Three protons and four neutrons in the 0g9/2 shell with pairing and a quadrupole force: bounds on the lowest I = 41/2, T = 1/2 level

Three protons and four neutrons occupy one j = 9/2 orbit, a finite basis of 20 states, as in the simplest model of ⁸⁷Tc on a ⁸⁰Zr core. In MeV,
H = −3 n₀ − 0.88 n₁ − 0.65 n₂ − 0.35 n₃ − 0.02 n₄ + 0.29 n₅ + 0.48 n₆ + 0.48 n₇ + 0.18 n₈ − 0.55 n₉,
where n_J counts the pairs of angular momentum J = 0, …, 9 (isospin 1 for even J, 0 for odd). The pair energies are those of a quadrupole–quadrupole attraction, rounded, with a further 2 MeV of attraction for J = 0. Bound E, the lowest of the two levels with total spin I = 41/2 and isospin T = 1/2.

Bounds are rounded outwards (lower ones down, upper ones up), and the certificate's collected terms down. Gaps and percentages come from the printed numbers.

⟨H⟩ depends only on the mean n_J ≥ 0, so minimizing it under any conditions that every state obeys bounds E from below. There are 7·6/2 = 21 pairs, so E ≥ 21·(−3) = −63. Written as a sum over pairs, T² fixes Y = n₀ + n₂ + n₄ + n₆ + n₈ at T(T + 1)/2 + 3·7·5/8 = 27/2. Likewise I² fixes X = 2 n₁ + 6 n₂ + 12 n₃ + 20 n₄ + 30 n₅ + 42 n₆ + 56 n₇ + 72 n₈ + 90 n₉ at I(I + 1) + 7·5·j(j + 1) = 1763/4 + 3465/4 = 1307. These sum rules give −16.72, at n₀ = 85/18, n₈ = 79/9 and n₉ = 15/2.

The square of the rank-k multipole operator (k = 2, …, 9) can't be negative. Recoupled into pairs, it is G_k = 7 + 2 Σ R_k(J) n_J ≥ 0, with R_k(J) = −10(−1)^J{9/2 9/2 J; 9/2 9/2 k} (a 6j symbol). The isovector one (k ≥ 1) is G′_k = 21 + 2 (Σ_(J even) − 3 Σ_(J odd)) R_k(J) n_J ≥ 0. The SO(5) quasi-spin Casimir gives n₀ = [(7 − v)(19 − v)/4 + t(t + 1) − 3/4]/10 at seniority v and reduced isospin t. State counting allows (v, t) = (7, 1/2), so n₀ = 0.

Of these 18 inequalities the minimum violates seven. Each step imposes the violated one that raises the bound most. Only the closest runners-up are named, and bounds come from the unrounded minima.
1. Imposing n₀ ≤ 0 gives E ≥ −5.98, at n₂ = 170/33, n₈ = 551/66 and n₉ = 15/2. In its place, G₃ (which was −6.6) would give −11.21, G₅ (which was −6.0) would give −11.62 and G′₃ (which was −10) would give −11.89.
2. G′₁ = 21 − (198 n₀ − 570 n₁ + 174 n₂ − 450 n₃ + 118 n₄ − 234 n₅ + 30 n₆ + 78 n₇ − 90 n₈ + 486 n₉)/99 is −17.3 there. Imposing G′₁ ≥ 0 gives E ≥ −5.03, at n₁ ≈ 1.22, n₂ = 113/32, n₈ = 319/32 and n₉ ≈ 6.28. In its place, G′₃ (which was −4.0) would give −5.45 and G₃ (which was −0.36) would give −5.87.
3. G₃ = 7 − (6006 n₀ + 4550 n₁ + 2093 n₂ − 555 n₃ − 2429 n₄ − 2709 n₅ − 1120 n₆ + 1568 n₇ + 2940 n₈ − 1764 n₉)/3003 is −3.4 there. Imposing G₃ ≥ 0 gives E ≥ −4.05, at n₁ ≈ 1.22, n₂ ≈ 1.84, n₄ ≈ 2.15, n₈ ≈ 9.51 and n₉ ≈ 6.28. In its place, G′₂ (which was −5.0) would give −4.20.
4. G′₂ = 21 + (66 n₀ − 174 n₁ + 43 n₂ − 69 n₃ + n₄ + 57 n₅ − 32 n₆ + 96 n₇ − 12 n₈ − 108 n₉)/33 is −6.98 there. Imposing G′₂ ≥ 0 gives E ≥ −3.76, at n₂ ≈ 2.97, n₃ ≈ 1.07, n₄ ≈ 0.717, n₅ ≈ 0.393, n₈ ≈ 9.82 and n₉ ≈ 6.04.
5. G₄ = 7 + (2574 n₀ + 1534 n₁ + 39 n₂ − 1041 n₃ − 1051 n₄ − 51 n₅ + 984 n₆ + 664 n₇ − 1116 n₈ + 324 n₉)/1287 is −1.37 there. Imposing G₄ ≥ 0 gives E ≥ −3.50, at n₁ ≈ 0.56764, n₂ ≈ 2.6810, n₄ ≈ 1.0429, n₅ ≈ 0.94976, n₆ ≈ 0.062862, n₈ ≈ 9.7132 and n₉ ≈ 5.9826. In its place, G′₃ (which was −2.4) would give −3.53.
6. G′₃ = 21 − (6006 n₀ − 13650 n₁ + 2093 n₂ + 1665 n₃ − 2429 n₄ + 8127 n₅ − 1120 n₆ − 4704 n₇ + 2940 n₈ + 5292 n₉)/3003 is −0.0439 there. Imposing G′₃ ≥ 0 gives E ≥ −3.50, at n₁ ≈ 0.569, n₂ ≈ 2.68, n₄ ≈ 1.05, n₅ ≈ 0.944, n₆ ≈ 0.0630, n₇ ≈ 0.00578, n₈ ≈ 9.71 and n₉ ≈ 5.98.
Now all 18 hold. For a certificate, subtract the conditions with rounded multipliers, collect terms, and give all 21 pairs the lowest coefficient:
H ≥ H − 2.182 (−n₀) − 0.14 G′₁ − 0.3999 G₃ − 0.1746 G′₂ − 0.2505 G₄ − 0.09755 G′₃ − 0.5416 (Y − 27/2) − 0.01686 (X − 1307)
≥ 16.1396 − 0.9349 n₀ − 0.9353 n₁ − 0.9351 n₂ − 0.6409 n₃ − 0.9351 n₄ − 0.9352 n₅ − 0.9351 n₆ − 0.9351 n₇ − 0.9351 n₈ − 0.9348 n₉
≥ 16.1396 − 21·0.9353 ≥ −3.51. The unrounded certificate, which isn't printed, proves the stronger −3.50.
Leaving out one group at a time, the linear program falls to −6.33 without seniority, to −5.87 without the G′_k, to −4.20 without the odd-rank G_k and to −3.53 without the even-rank G_k.

Trial states in this sector bound E from above. The best I = 41/2, T = 1/2 vector in 5 determinants (7 ms), with n_J ≈ 0, 0, 0.70, 0.38, 1.33, 0.63, 3.22, 1.77, 8.24, 4.72, gives E ≤ 0.86. (A state of greatest G₂ does as well, to two decimals.) The best vector's excess of 4.37 MeV over −3.51 comes from the certificate's terms (multiplier times value in the unrounded state), led by 0.3999·3.21 for G₃ (29%), 0.1746·5.85 for G′₂ (23%), 0.2505·3.03 for G₄ (17%), 0.09755·7.27 for G′₃ (16%) and 0.14·3.32 for G′₁ (11%).

For O of the form a†a†a† (T1) or a†a†a (T2), the three-body terms of O†O + OO† ≥ 0 cancel, which leaves 49 matrix conditions on the n_J, of size ≤ 10. Step 6 violates 16, above all T2 at rank 5/2 and isospin 1/2. That one implies 25 n₀ + 28 n₁ + 16 n₂ − 2 n₃ + 16 n₄ − n₅ + 35 n₆ + 117 n₇ − 26 n₈ − 20 n₉ ≥ 0, where step 6 has −295, and this cut alone gives −1.33. With all 49, a minimum (uncertified) has n_J ≈ 0, 0.19, 1.18, 0.26, 1.06, 0.52, 2.80, 1.64, 8.46, 4.90.
conditions | E ≥ | gap | time
sum rules | −16.72 | 505% | <1 ms
linear program | −3.50 | 125% | 2 ms
+ T1 | −3.49 | 125% | 20 ms
+ T2 | 0.06 | 23% | 70 ms
Gaps to the upper bound are shares of the 3.48 MeV spread of the pair energies. So 0.06 ≤ E ≤ 0.86 MeV, with the lower bound from the T2 row, whose own certificate isn't printed.

Adding ⟨H⟩ ≤ 0.86 and extremizing each n_J encloses its mean in the true lowest state.
J | linear program | + T1, T2
0 | 0.00 to 0.00 | 0.00 to 0.00
1 | 0.00 to 1.24 | 0.00 to 0.53
2 | 0.00 to 2.90 | 0.11 to 1.31
3 | 0.00 to 2.56 | 0.00 to 0.82
4 | 0.00 to 3.91 | 0.65 to 2.36
5 | 0.00 to 2.79 | 0.17 to 1.21
6 | 0.06 to 5.60 | 2.69 to 3.95
7 | 0.00 to 3.60 | 1.41 to 2.25
8 | 6.91 to 11.21 | 7.93 to 8.83
9 | 3.56 to 5.99 | 4.42 to 4.91
An average state of this isospin has n₉ = 57/22, so the lowest one has at least 1.7 times as many J = 9 pairs.